Gap of a frustration-free condensate with 4 modes

N bosons with annihilators a, b, c, d have the Hamiltonian H/N, where H = B₁†B₁ + 2B₂†B₂ + B₃†B₃ + 2B₄†B₄ + B₅†B₅ and
B₁ = a² − d²
B₂ = ac − bd
B₃ = ad − b²
B₄ = b² − c²
B₅ = bd − c²
Bound the least nonzero level Δ as N → ∞.

All bounds are rounded outwards (lower ones down, upper ones up). The percentage width comes from the printed bounds.

H is a sum of positive terms hᵢⱼ, one for each pair of particles. On monomials in the creation operators it acts by differentiation, and is an integer matrix. Two particles: H = [[2,−2], [−2,2]] on a²,d²; H = [[2,0,0,−2,0], [0,1,−2,0,0], [0,−1,6,0,−4], [−2,0,0,3,−2], [0,0,−4,−1,6]] on ac,ad,b²,bd,c²; and H = 0 on any other pair. So a pair term has norm at most 10.256.

Upper bounds. A condensate φ on which every B vanishes has zero energy. Move one boson to an eigenvector of the weighted sum of ∇B∇Bᵀ/|φ|². That state is an eigenstate of H/N up to an error of order 1/√N, so each nonzero eigenvalue x is at least Δ. For example, by amplitudes a:b:c:d,
1:1:1:1 has [[7,−4,2,−5], [−4,15,−12,1], [2,−12,14,−4], [−5,1,−4,8]]/4, x(16x³ − 176x² + 495x − 370) = 0, so Δ ≤ 1.2128.

Lower bounds. H² sums products of pair terms that coincide (≥ 0), share one particle (T) or are disjoint (R ≥ 0). If T + tR ≥ κH for n particles and some fixed t, averaging over the n-subsets of N particles gives T + tR(n − 3)/(N − 3) ≥ κH(N − 2)/(n − 2). For large N the left side is at most H², so Δ ≥ κ/(n − 2).

Lower bounds on Δ as n grows. Knabe's version uses only the n-particle gap ε and the pair term's norm, and the other columns are κ/(n − 2):
n | largest matrix | gap ε of H ≥ | Knabe (ε − 10.256)/(n − 2) | t = 0 | t = 1 | t = 100 | seconds
3 | 20 | 0.278 | none | fails (≈ −4.4) | fails (≈ −4.4) | fails (≈ −4.4) | 0.01
4 | 35 | 0.8258 | none | fails (≈ −2.9) | fails (≈ −0.90) | 0.00801 | 0.03
5 | 56 | 1.459 | none | fails (≈ −0.81) | 0.0135 | 1.191 | 0.03
7 | 120 | 3.208 | none | fails (≈ −0.054) | 0.426 | 1.2042 | 0.06
10 | 286 | 7.005 | none | 0.118 | 0.751 | 1.2080 | 0.3

So 1.2080 ≤ Δ ≤ 1.2128, a width of 0.40% of the upper bound. A worst state (uncertified) at n = 10, t = 100 has mean composition 26:25:25:24%, against 25:25:25:25% for the best condensate above.